Three-spin clusters in a Heisenberg magnet on a graph of seven sites and nine bonds

Site i has spin sᵢ and spin vector Sᵢ (ħ = 1). Enclose the lowest eigenvalue E₀ of
  (a) H = S₁·S₂ + S₁·S₃ + 3S₂·S₄ + S₂·S₅ + S₃·S₅ + 3S₃·S₆ + 3S₄·S₅ + 3S₅·S₆ + 2S₅·S₇, with all spins 1/2
  (b) H = 2S₁·S₂ + S₁·S₃ + 3S₂·S₄ + 3S₂·S₅ + 3S₃·S₅ + S₃·S₆ + 2S₄·S₅ + S₅·S₆ + 2S₅·S₇, with all spins 1/2
  (c) H = S₁·S₂ + S₁·S₃ + 3S₂·S₄ + 2S₂·S₅ + 2S₃·S₅ + 3S₃·S₆ + S₄·S₅ + S₅·S₆ + 3S₅·S₇, with all spins 1/2

Bounds are rounded outwards (lower ones down, upper ones up). Percentages come from the rounded numbers as printed.

(a) Giving each term its own lowest eigenvalue, E₀ ≥ −27/2. On the doublets of three spins ½, the swaps 2Sᵢ·Sⱼ + ½ act as reflections in mirrors 60° apart. So a cluster with couplings u, v, w has the levels −(u + v + w)/4 ± R/2, with R² = u² + v² + w² − uv − uw − vw, and a quartet at (u + v + w)/4. Split H into these parts:
  S₁·S₂ + S₂·S₄ has R² = 1 + 1 − 1 = 1, minimum −1
  S₁·S₃ + S₃·S₆ has R² = 1, minimum −1
  2S₂·S₄ + S₂·S₅ + 2S₄·S₅ has R² = 4 + 1 + 4 − 2 − 4 − 2 = 1, minimum −7/4
  S₃·S₅ + 2S₃·S₆ + 2S₅·S₆ has R² = 1 + 4 + 4 − 2 − 2 − 4 = 1, minimum −7/4
  S₄·S₅ + S₅·S₇ has R² = 1, minimum −1
  S₅·S₆ + S₅·S₇ has R² = 1, minimum −1
The shared terms add up: 1 + 2 = 3 for S₂·S₄, S₃·S₆; 2 + 1 = 3 for S₄·S₅, S₅·S₆; 1 + 1 = 2 for S₅·S₇. So E₀ ≥ −15/2 = −7.5.

For an upper bound, take 2a + 3b − 2c, where a = (1,2)(3,6)(4,5), b = (2,4)(3,6)(5,7), c = (1,3)(2,4)(5,6) are products of singlets (↑↓ − ↓↑)/√2, with the free spin up. Between two of them, Sᵢ·Sⱼ is −3/4 or 3/4 times the overlap if their bonds link i to j in an odd or even number of steps, and otherwise 0. So
  ⟨a|H|a⟩ = (3/4)(−1 − 3 − 3) = −21/4
  ⟨a|b⟩ = 1/4, ⟨a|H|b⟩ = (3/16)(−1 − 3 + 1 − 3 − 3 − 2) = −33/16
  ⟨a|c⟩ = −1/4, ⟨a|H|c⟩ = (−3/16)(−1 − 1 − 3 + 1 + 1 − 3 − 3 − 3) = 9/4
  ⟨b|H|b⟩ = (3/4)(−3 − 3 − 2) = −6
  ⟨b|c⟩ = −1/4, ⟨b|H|c⟩ = (−3/16)(−1 − 3 + 1 − 3 − 3 − 2) = 33/16
  ⟨c|H|c⟩ = (3/4)(−1 − 3 − 3) = −21/4
and ⟨H⟩ = [4·(−21/4) + 12·(−33/16) − 8·(9/4) + 9·(−6) − 12·(33/16) + 4·(−21/4)]/[4 + 12·(1/4) − 8·(−1/4) + 9 − 12·(−1/4) + 4] = −6.54.

Hence −7.5 ≤ E₀ ≤ −6.54, a gap of 15% of the trial energy's depth below the spectrum's mean (at 0). Numerically (uncertified) E₀ ≈ −6.7325, so the lower bound has 80% of the slack.

(b) Term by term, E₀ ≥ −27/2. Split H into these parts:
  S₁·S₂ + S₁·S₃ has R² = 1, minimum −1
  (1/2)S₁·S₂ + (1/2)S₂·S₄ has R² = 1/4 + 1/4 − 1/4 = 1/4, minimum −1/2
  (1/2)S₁·S₂ + (1/2)S₂·S₅ has R² = 1/4, minimum −1/2
  (5/2)S₂·S₄ + (5/2)S₂·S₅ + 2S₄·S₅ has R² = 25/4 + 25/4 + 4 − 25/4 − 5 − 5 = 1/4, minimum −2
  S₃·S₅ + S₃·S₆ + S₅·S₆ has R² = 1 + 1 + 1 − 1 − 1 − 1 = 0, minimum −3/4
  2S₃·S₅ + 2S₅·S₇ has R² = 4 + 4 − 4 = 4, minimum −2
Here 1 + 1/2 + 1/2 = 2 for S₁·S₂; 1/2 + 5/2 = 3 for S₂·S₄, S₂·S₅; 1 + 2 = 3 for S₃·S₅. So E₀ ≥ −27/4 = −6.75.

For an upper bound, take 3a − 2b + 2c − d, where a = (1,3)(2,4)(5,7), b = (1,7)(2,4)(3,5), c = (1,2)(3,5)(4,7), d = (1,7)(2,5)(3,4). So
  ⟨a|H|a⟩ = (3/4)(−1 − 3 − 2) = −9/2
  ⟨a|b⟩ = −1/2, ⟨a|H|b⟩ = (−3/8)(−1 − 3 − 3 − 2) = 27/8
  ⟨a|c⟩ = 1/4, ⟨a|H|c⟩ = (3/16)(−2 − 1 − 3 − 3 − 3 + 2 − 2) = −9/4
  ⟨a|d⟩ = −1/4, ⟨a|H|d⟩ = (−3/16)(−2 − 1 − 3 − 3 − 3 + 2 − 2) = 9/4
  ⟨b|H|b⟩ = (3/4)(−3 − 3) = −9/2
  ⟨b|c⟩ = −1/2, ⟨b|H|c⟩ = (−3/8)(−2 − 3 − 3) = 3
  ⟨b|d⟩ = 1/2, ⟨b|H|d⟩ = (3/8)(−3 − 3 − 3 + 2) = −21/8
  ⟨c|H|c⟩ = (3/4)(−2 − 3) = −15/4
  ⟨c|d⟩ = −1/4, ⟨c|H|d⟩ = (−3/16)(−2 − 1 − 3 − 3 − 3 + 2 − 2) = 9/4
  ⟨d|H|d⟩ = (3/4)(−3) = −9/4
and ⟨H⟩ = [9·(−9/2) − 12·(27/8) + 12·(−9/4) − 6·(9/4) + 4·(−9/2) − 8·3 + 4·(−21/8) + 4·(−15/4) − 4·(9/4) − 9/4]/[9 − 12·(−1/2) + 12·(1/4) − 6·(−1/4) + 4 − 8·(−1/2) + 4·(1/2) + 4 − 4·(−1/4) + 1] = −801/142 ≤ −5.6408.

Hence −6.75 ≤ E₀ ≤ −5.6408, a gap of 20% of the trial energy's depth below the spectrum's mean (at 0). Numerically E₀ ≈ −5.7150, so the lower bound has 93% of the slack.

(c) Term by term, E₀ ≥ −51/4. Split H into these parts:
  S₁·S₂ + 2S₂·S₄ has R² = 1 + 4 − 2 = 3, minimum −3/4 − √3/2
  S₁·S₃ + (3/2)S₃·S₆ has R² = 1 + 9/4 − 3/2 = 7/4, minimum −5/8 − √7/4
  S₂·S₄ + S₂·S₅ + S₄·S₅ has R² = 0, minimum −3/4
  S₂·S₅ + 2S₅·S₇ has R² = 3, minimum −3/4 − √3/2
  (4/3)S₃·S₅ + (3/2)S₃·S₆ + S₅·S₆ has R² = 16/9 + 9/4 + 1 − 2 − 4/3 − 3/2 = 7/36, minimum −23/24 − √7/12
  (2/3)S₃·S₅ + S₅·S₇ has R² = 4/9 + 1 − 2/3 = 7/9, minimum −5/12 − √7/6
Here 2 + 1 = 3 for S₂·S₄, S₅·S₇; 3/2 + 3/2 = 3 for S₃·S₆; 1 + 1 = 2 for S₂·S₅; 4/3 + 2/3 = 2 for S₃·S₅. So E₀ ≥ −17/4 − √3 − √7/2 ≥ −7.3050.

For an upper bound, take −a + 4b, where a = (1,2)(3,6)(5,7), b = (2,4)(3,6)(5,7). So
  ⟨a|H|a⟩ = (3/4)(−1 − 3 − 3) = −21/4
  ⟨a|b⟩ = −1/2, ⟨a|H|b⟩ = (−3/8)(−1 − 3 − 3 − 3) = 15/4
  ⟨b|H|b⟩ = (3/4)(−3 − 3 − 3) = −27/4
and ⟨H⟩ = [−21/4 − 8·(15/4) + 16·(−27/4)]/[1 − 8·(−1/2) + 16] = −191/28 ≤ −6.8214.

Hence −7.3050 ≤ E₀ ≤ −6.8214, a gap of 7.1% of the trial energy's depth below the spectrum's mean (at 0). Numerically E₀ ≈ −6.9875, so the lower bound has 66% of the slack.